Building a superpotential for a potential that changes its power in two dimensions, one function at a time

In the continuum in two dimensions, H = −∇² + V(r) (ħ = 1, mass ½), with V(r) = 4r√(1 + r²). Bound the lowest level E with m = 0 and with |m| = 1 by factorizing H. Errors are relative to the kinetic energy.

Bounds are rounded outwards (lower ones down, upper ones up). Errors come from the printed numbers, unless stated otherwise.

For m = 0 and any φ(r), let A = d/dr − 1/(2r) + φ. On reduced radial functions H = A†A + L, where L = V + φ′ + φ/r − φ², so E ≥ inf L (Barta), as A†A ≥ 0. If the solution of Au = 0 has a finite norm and energy, it gives the upper bound ⟨L⟩. Maximizing inf L is a convex problem. Of 33 candidate terms, each step adds the one that does best and can be rounded and proved in interval arithmetic, with near ties going to the shorter formula. A few of the others, picked by rank, are compared with it, using unrounded and uncertified optima. The tables give each step's bounds, L at a few radii, and the time to round and prove the lower bound. Errors are measured from the middle of the node count's interval.

1. Alone, r/(4 + r²) leaves an error of 19%. Using r/√(4 + r²) instead would make it 1.1 times as large, and using r e^(−0.25r²) instead would make it 1.1 times as large. With φ = 9.8r/(4 + r²), L = 4r√(1 + r²) + 19.6/(4 + r²) − 115.64r²/(4 + r²)² ≥ 4.86, tightest at r ≈ 0 and 0.87. Here u = √r (4 + r²)^(−4.9).
2. Adding r e^(−25r²) removes 35% of the error. That gain would be 90% as large with e^(−5r), 82% with √r and under 1% with 1/r. With φ = 9.1r/(4 + r²) + 0.3r e^(−25r²), L = 4r√(1 + r²) + 18.2/(4 + r²) − 101.01r²/(4 + r²)² + 0.6e^(−25r²) − 15r²e^(−25r²) − 0.09r²e^(−50r²) − 5.46r²e^(−25r²)/(4 + r²) ≥ 5, tightest at r ≈ 0.75. Here u = √r (4 + r²)^(−4.55) exp(0.006e^(−25r²)).
3. Adding r e^(−0.25r²) removes 50% of the error. That gain would be 98% as large with r, under 1% with √(1 + r) and under 1% with 1/r. With φ = 34r/(4 + r²) + 0.3r e^(−25r²) − 6.16r e^(−0.25r²), φ′ = −34(2 + r)(r − 2)/(4 + r²)² + (0.3 − 15r²)e^(−25r²) + 3.08(r² − 2)e^(−0.25r²) and L ≥ 5.13, tightest at r ≈ 0.73.
4. Adding r/√(4 + r²) removes 42% of the error. That gain would be 94% as large with r. With φ = 20r/(4 + r²) + 0.26r e^(−25r²) − 4.18r e^(−0.25r²) + 3.027r/√(4 + r²), φ′ = −20(2 + r)(r − 2)/(4 + r²)² + (0.26 − 13r²)e^(−25r²) + 2.09(r² − 2)e^(−0.25r²) + 12.108/(4 + r²)^(3/2) and L ≥ 5.185, tightest at r ≈ 0, 0.22 and 0.88.
5. Adding r e^(−2r) removes 96% of the error. That gain would be 91% as large with r/(0.04 + r²). With φ = −5.4r/(4 + r²) + 0.02r e^(−25r²) − 0.826r e^(−0.25r²) + 8.405r/√(4 + r²) + 0.582r e^(−2r), φ′ = 5.4(2 + r)(r − 2)/(4 + r²)² + (0.02 − r²)e^(−25r²) + 0.413(r² − 2)e^(−0.25r²) + 33.62/(4 + r²)^(3/2) + 0.582(1 − 2r)e^(−2r) and L ≥ 5.2569, tightest at r ≈ 0, 0.28 and 0.62.

A validated node count gives 5.2595178 < E < 5.2595179, with a kinetic energy near 2.15.
step | lower | error | upper | error | L(0.05) | L(0.27) | L(0.56) | L(0.94) | L(2) | time
1 | 4.86 | 19% | 5.308 | 2.3% | 5.08 | 5.42 | 5.16 | 4.89 | 13.11 | 10 ms
2 | 5 | 12% | 5.37 | 5.1% | 5.26 | 5.05 | 5.08 | 5.14 | 13.85 | 20 ms
3 | 5.13 | 6.0% | 5.2642 | 0.22% | 5.39 | 5.16 | 5.19 | 5.25 | 6.40 | 40 ms
4 | 5.185 | 3.5% | 5.25970 | 0.0085% | 5.305 | 5.206 | 5.292 | 5.191 | 5.470 | 80 ms
5 | 5.2569 | 0.12% | 5.259529 | 0.00052% | 5.2727 | 5.2571 | 5.2573 | 5.2595 | 5.595 | 0.1 s

Refitting without one term multiplies the final unrounded error by 3.8 (r/(4 + r²)), 2.2 (r e^(−25r²)), 2.7 (r e^(−0.25r²)), 44 (r/√(4 + r²)) and 30 (r e^(−2r)).

For |m| = 1, L = V + φ′ + 3φ/r − φ².

1. Alone, r/√(4 + r²) leaves an error of 8.6%. Using r/(4 + r²) instead would make it 2.0 times as large, and using r e^(−0.25r²) instead would make it 2.5 times as large. With φ = 4.6r/√(4 + r²), L = 4r√(1 + r²) + 18.4/√(4 + r²) − 21.16r²/(4 + r²) − 4.6r²/(4 + r²)^(3/2) ≥ 9.2, tightest at r ≈ 0 and 1.1. Here u = r^(3/2) exp(−4.6√(4 + r²)).
2. Adding 1/r removes 14% of the error. That gain would be 102% as large with r e^(−25r²) (a longer formula, which leaves nearly the same error). With φ = 4.4r/√(4 + r²) + 0.0007/r, L = 0.00139951/r² + 4r√(1 + r²) + 17.59384/√(4 + r²) − 19.36r²/(4 + r²) − 4.4r²/(4 + r²)^(3/2) ≥ 9.25, tightest at r ≈ 0.10 and 0.97. Here u = r^(1.4993) exp(−4.4√(4 + r²)).
3. Adding r e^(−0.25r²) removes 94% of the error. That gain would be 97% as large with r. With φ = 7.2r/√(4 + r²) + 0.025/r − 1.5035r e^(−0.25r²), L = 0.049375/r² + 4r√(1 + r²) + 28.44/√(4 + r²) − 51.84r²/(4 + r²) − 7.2r²/(4 + r²)^(3/2) − 5.938825e^(−0.25r²) + 0.75175r²e^(−0.25r²) + 21.6504r²e^(−0.25r²)/√(4 + r²) − 2.26051225r²e^(−0.5r²) ≥ 9.539, tightest at r ≈ 0.50 and 1.2.

A validated node count gives 9.556265 < E < 9.556266, with a kinetic energy near 4.13.
step | lower | error | upper | error | L(0.2) | L(0.57) | L(0.9) | L(1.3) | L(2) | time
1 | 9.2 | 8.6% | 9.585 | 0.70% | 9.74 | 9.72 | 9.32 | 9.38 | 13.00 | 10 ms
2 | 9.25 | 7.4% | 9.616 | 1.4% | 9.39 | 9.48 | 9.27 | 9.61 | 13.65 | 30 ms
3 | 9.539 | 0.42% | 9.55652 | 0.0062% | 10.139 | 9.541 | 9.545 | 9.539 | 9.725 | 40 ms

At step 3 the dual optimum (uncertified), the lowest-energy distribution that these terms can't rule out, puts probabilities 0.4607 and 0.5393 at r ≈ 0.5108 and 1.254. Its ⟨r⟩ ≈ 0.912 and ⟨V⟩ ≈ 5.40 compare with the true 0.924 and 5.42.

These factorizations alone put the excitation energy between 4.279 and 4.300.